Klein–Gordon levels of a pion bound to a uniformly charged Ag nucleus, from both sides

In the continuum in three dimensions (ħ = c = 1, unit mass), (E − V)²ψ = (1 − ∇²)ψ with V = −0.343(3 − r²/16.81)/8.2 for r < 4.1 and −0.343/r beyond. This models a fixed nucleus with Z = 47, with rounded parameters and no other forces, and mc² is taken as 139.6 MeV. Bound the lowest positive E for ℓ = 0, ℓ = 1 and ℓ = 2. Errors are relative to the binding energy 1 − E.

Bounds are rounded outwards (lower ones down, upper ones up). Errors come from the printed numbers.

In each sector, and for any φ(r), completing a square gives 1 − ∇² ≥ M = 1 + φ′ + (2ℓ + 2)φ/r − φ². A solution needs (E − V)² ≥ M somewhere, and V ≤ 0, so E ≥ inf L with L = V + √M. From above, a trial energy E < 1 is at or above the level once ⟨(E − V)²⟩ ≥ 1 + ⟨p²⟩ in some state, so any reduced radial function u gives E ≤ ⟨V⟩ + √(1 + ⟨p²⟩ − ⟨V²⟩ + ⟨V⟩²). From a simple start, and with coefficients from convex optimization, each step adds the term that does best and can be rounded and proved in interval arithmetic, with near ties going to the shorter formula. A few of the others, picked by rank, are compared with it, using unrounded and uncertified optima. The tables give L at a few radii, the lower bound's error, and the time to round and prove it. Errors are measured from the middle of a validated node count's interval.

Take ℓ = 0. As V ≥ −0.343/r, N = ½ + √(0.25 − 0.117649) ≈ 0.863801 gives E ≥ N/√(N² + 0.117649) ≥ 0.9294 (73%).
1. With φ = 0.3, M = 0.6/r + 0.91 and L ≥ 0.9437, tightest at r ≈ 3.9.
2. Adding r e^(−r) removes 81% of the error. That gain would be 90% as large with r/(100 + r²) and 33% with r/(5 + r). With φ = 0.25 − 0.44r e^(−r), M = 0.5/r + 0.9375 − 1.32e^(−r) + 0.66r e^(−r) − 0.1936r²e^(−2r) and L ≥ 0.9562, tightest at r ≈ 4.0.
3. Adding r/√(25 + r²) removes 49% of the error. That gain would be 98% as large with r e^(−0.5r) and 50% with r/(10 + r). With φ = 0.16 − 0.294r e^(−r) + 0.121r/√(25 + r²), M = 0.32/r + 0.9744 + 0.363/√(25 + r²) − 0.03872r/√(25 + r²) − 0.014641r²/(25 + r²) − 0.121r²/(25 + r²)^(3/2) − 0.882e^(−r) + 0.38808r e^(−r) + 0.071148r²e^(−r)/√(25 + r²) − 0.086436r²e^(−2r) and L ≥ 0.9576, tightest at r ≈ 0.97, 3.9 and 9.3.
4. Adding r/(1 + r²) removes 39% of the error. That gain would be 55% as large with r e^(−5r) and 7.1% with r/(10 + r). With φ = 0.008 − 0.37r e^(−r) + 0.253r/√(25 + r²) + 0.29r/(1 + r²), φ′ + 2φ/r = 0.016/r + 0.37(r − 3)e^(−r) + 0.253(75 + 2r²)/(25 + r²)^(3/2) + 0.29(3 + r²)/(1 + r²)² and L ≥ 0.95817, tightest at r ≈ 3.8 and 8.4.
A node count gives 0.9590794 < E < 0.9590795.
step | L(1) | L(3) | L(5.6) | L(9.4) | L(20) | error | time
1 | 1.1058 | 0.9505 | 0.9473 | 0.9503 | 0.9524 | 38% | 20 ms
2 | 0.9580 | 0.9612 | 0.9563 | 0.9590 | 0.9639 | 7.0% | 60 ms
3 | 0.9579 | 0.9607 | 0.9584 | 0.9577 | 0.9581 | 3.6% | 0.1 s
4 | 0.96157 | 0.95990 | 0.95906 | 0.95827 | 0.96010 | 2.2% | 0.2 s
u = r e^(−0.22r) has ⟨p²⟩ = 0.0484, ⟨V⟩ ≈ −0.06311 and ⟨V²⟩ ≈ 0.00487, so the root is about 1.02348 and E ≤ 0.9604 (3.2%). u = r e^(−0.284√(r² + 16)) has ⟨p²⟩ ≈ 0.0505657, ⟨V⟩ ≈ −0.0655030 and ⟨V²⟩ ≈ 0.0050624, so the root is about 1.0245945 and E ≤ 0.959092 (0.031%). The Schrödinger level, near 0.959757 with its rest mass, is too high by about 1.7%.

Take ℓ = 1. As V ≥ −0.343/r, N = ½ + √(2.25 − 0.117649) ≈ 1.96026 gives E ≥ N/√(N² + 0.117649) ≥ 0.98503 (1.4%).
1. With φ = 0.176, M = 0.704/r + 0.969024 and L ≥ 0.98436, tightest at r ≈ 4.0 and ∞.
2. Adding r/(4 + r²) removes 76% of the error. That gain would be 99% as large with r/(0.5 + r). With φ = 0.172 + 0.042r/(4 + r²), M = 0.688/r + 0.970416 + 0.21/(4 + r²) − 0.014448r/(4 + r²) − 0.085764r²/(4 + r²)² and L ≥ 0.98503, tightest at r ≈ 4.1 and 10.
A node count gives 0.98523728 < E < 0.98523729.
step | L(4) | L(8.1) | L(14) | L(21) | L(30) | error | time
1 | 0.98438 | 0.98524 | 0.98511 | 0.98494 | 0.98480 | 5.9% | 20 ms
2 | 0.98512 | 0.98504 | 0.98504 | 0.98505 | 0.98506 | 1.4% | 70 ms
u = r² e^(−0.17r) has ⟨p²⟩ = 0.0289, ⟨V⟩ ≈ −0.0289754 and ⟨V²⟩ ≈ 0.0010809, so the root is about 1.0142281 and E ≤ 0.985253 (0.11%). u = r² e^(−0.173√(r² + 2.25)) has ⟨p²⟩ ≈ 0.02932258, ⟨V⟩ ≈ −0.02919527 and ⟨V²⟩ ≈ 0.00109174, so the root is about 1.01443738 and E ≤ 0.9852422 (0.033%).

Take ℓ = 2. As V ≥ −0.343/r, N = ½ + √(6.25 − 0.117649) ≈ 2.976358 gives E ≥ N/√(N² + 0.117649) ≥ 0.99342511 (0.0058%).
1. With φ = 0.1184, M = 0.7104/r + 0.98598144 and L ≥ 0.99296, tightest at r ≈ 4.0 and ∞.
2. Adding r/(1 + r²) removes 99.8% of the error. That gain would be 99.6% as large with 1/(1 + r). With φ = 0.11446 + 0.0245r/(1 + r²), M = 0.68676/r + 0.9868989084 + 0.1715/(1 + r²) − 0.00560854r/(1 + r²) − 0.04960025r²/(1 + r²)² and L ≥ 0.99342456, tightest at r ≈ 26.
3. Adding r/(25 + r²) removes 55% of the error. That gain would be 95% as large with r/√(400 + r²). With φ = 0.114484 + 0.0252r/(1 + r²) − 0.00155r/(25 + r²), φ′ + 6φ/r = 0.686904/r + 0.0252(7 + 5r²)/(1 + r²)² − 0.00775(35 + r²)/(25 + r²)² and L ≥ 0.99342507, tightest at r ≈ 25.
A node count gives 0.9934254925 < E < 0.9934254926.
step | L(10) | L(19) | L(29) | L(42) | L(60) | error | time
1 | 0.99382 | 0.99357 | 0.99340 | 0.99328 | 0.99319 | 7.1% | 30 ms
2 | 0.99343119 | 0.99342496 | 0.99342460 | 0.99342505 | 0.99342562 | 0.014% | 0.1 s
3 | 0.99342603 | 0.99342509 | 0.99342507 | 0.99342508 | 0.99342509 | 0.0064% | 0.2 s
u = r³ e^(−0.12r) has ⟨p²⟩ = 9/625 = 0.0144, ⟨V⟩ ≈ −0.01371957 and ⟨V²⟩ ≈ 0.00022578, so the root is about 1.00715562 and E ≤ 0.993437 (0.18%). u = r^2.99 e^(−0.115r) has ⟨p²⟩ ≈ 0.0133136392, ⟨V⟩ ≈ −0.0131919650 and ⟨V²⟩ ≈ 0.0002089006, so the root is about 1.0066174877 and E ≤ 0.993425523 (0.00046%).

Without the node counts, the best bounds above put the steps from one of these levels to the next between 3.62 and 3.78 MeV, and between 1.142 and 1.173 MeV.